How much charge puts LiH³⁺'s 2pπ level at −25/18?

An electron in ℝ³ has H = −½Δ − λ(3/r_A + 1/r_B) in atomic units, with A and B fixed 1.2 apart. 2pπ is the lowest level with axial angular momentum 1. We enclose the coupling λ at which its energy is −25/18.

Bounds are rounded outwards (lower ones down, upper ones up), and the denominator ⟨P·WP⟩ is rounded down. Gaps come from the printed bounds.

Put ξ = (r_A+r_B)/1.2, η = (r_B−r_A)/1.2 and ψ = (x+iy)e^(−ξ)P(ξ,η), with AB along z. Times 2r_Ar_B, the equation becomes LP = λWP, with W = 4.8ξ + 2.4η ≥ 2.4 and
LP = −(ξ²−1)(P_ξξ − 2P_ξ) − 4ξ(P_ξ − P) − (1−η²)(P_ηη − P) + 4ηP_η.
L is symmetric for the weight [(ξ²−1)(1−η²)]e^(−2ξ), under which ξ and η are independent, with ⟨ξ⟩ = 13/6, ⟨ξ²⟩ = 16/3, ⟨ξ³⟩ = 15, ⟨ξ⁴⟩ = 289/6, ⟨η²⟩ = 1/5, ⟨η⁴⟩ = 3/35, ⟨η⁶⟩ = 1/21 and ⟨η⁸⟩ = 1/33.

λ is the lowest eigenvalue of this problem, and Temple's bound needs a floor ρ under the second. The values of 1/λ are the eigenvalues of the attraction relative to −½Δ + 25/18. For one charge Z they are (3/5)Z times 1/2 (once), 1/3, 1/4, …, from hydrogen's levels at m = 1. By Weyl's inequality, the sum's second is at most A's second plus B's first. So 1/λ₂ ≤ (9/5)(1/3) + (3/5)(1/2), and ρ = 10/9 will do. Adding the two top ones already gives λ ≥ 5/6.

L acts as
L(1) = 1 + 4ξ − η²,
L(η) = 5η + 4ξη − η³,
L(η²) = −2 + 11η² + 4ξη² − η⁴,
L(ξ) = −2 − 3ξ + 6ξ² − ξη²,
so P = 20 + ξ + 11η + 4η² has LP = 10 + 77ξ + 55η + 6ξ² + 44ξη + 24η² + 15ξη² − 11η³ − 4η⁴ and WP = 96ξ + 48η + 4.8ξ² + 55.2ξη + 26.4η² + 19.2ξη² + 9.6η³.
Then ⟨P·LP⟩/⟨P·WP⟩ ≈ 5449.838/6147.885, the mean, is between 0.88645 and 0.88646, so λ ≤ 0.88646. The residual f = LP − 0.89WP is
10 − 8.44ξ + 12.28η + 1.728ξ² − 5.128ξη + 0.504η² − 2.088ξη² − 19.544η³ − 4η⁴.
Averaged over η, f² is about 102.68 − 180.46ξ + 117.64ξ² − 30.612ξ³ + 2.9860ξ⁴, and its exact coefficients give ⟨f²⟩ ≤ 23.8. The variance is at most ⟨f²/W⟩/⟨P·WP⟩, and W ≥ 2.4 puts that under 23.8/(2.4×6147.885) ≤ 0.00162. Temple's bound, mean − variance/(ρ − mean), is λ ≥ 0.88645 − 0.00162/(10/9 − 0.88646) ≥ 0.8792.

Goerisch's device recovers what W ≥ 2.4 wastes: for any polynomial w, ⟨f²/W⟩ ≤ 2⟨fw⟩ − ⟨Ww²⟩ + ⟨(f−Ww)²⟩/2.4. From 9.92 at w = 0, the best w of degrees (0,1) in ξ and η gives 4.86 (λ ≥ 0.88293), (1,2) gives 3.61 (λ ≥ 0.88383), (1,4) gives 2.53 (λ ≥ 0.88461), (2,6) gives 1.95 (λ ≥ 0.88503) and (4,8) gives 1.79 (λ ≥ 0.88515).

At w = 0, dropping any term but the 20 from 20 + ξ + 11η + 4η² leaves [0.703, 0.909] without 11η, [0.853, 0.888] without 4η² and [0.876, 0.887] without ξ.

Lehmann's method maximizes Temple's bound over all P of given degrees in ξ and η, still with ρ = 10/9. The small w has the same degrees as P, and the large w, which the gap refers to, one more in ξ and two more in η. Each row raises whichever degree turns out to help more.
degrees | λ ≥ (small w) | λ ≥ (large w) | λ ≤ | gap/λ | time
(0,0) | 0.702 | 0.847 | 0.911 | 7.2% | 1 ms
(0,1) | 0.855 | 0.877 | 0.889 | 1.4% | 2 ms
(0,2) | 0.8788 | 0.8838 | 0.8866 | 0.32% | 3 ms
(1,2) | 0.88410 | 0.88528 | 0.88598 | 0.079% | 7 ms
(1,3) | 0.88524 | 0.88564 | 0.88592 | 0.032% | 10 ms
(2,3) | 0.885740 | 0.885830 | 0.885890 | 0.0068% | 20 ms
(3,3) | 0.885823 | 0.885864 | 0.885887 | 0.0026% | 40 ms
(3,4) | 0.885862 | 0.885875 | 0.885886 | 0.0012% | 60 ms
(4,4) | 0.8858795 | 0.8858828 | 0.8858855 | 0.00030% | 0.1 s

By scaling, charges 3 and 1 at the distance 1.2λ have the energy (−25/18)/λ². By the virial theorem, distance times energy falls as they part, so LiH³⁺ at 1.2 has 2pπ below (−25/18)/0.885886 ≤ −1.567.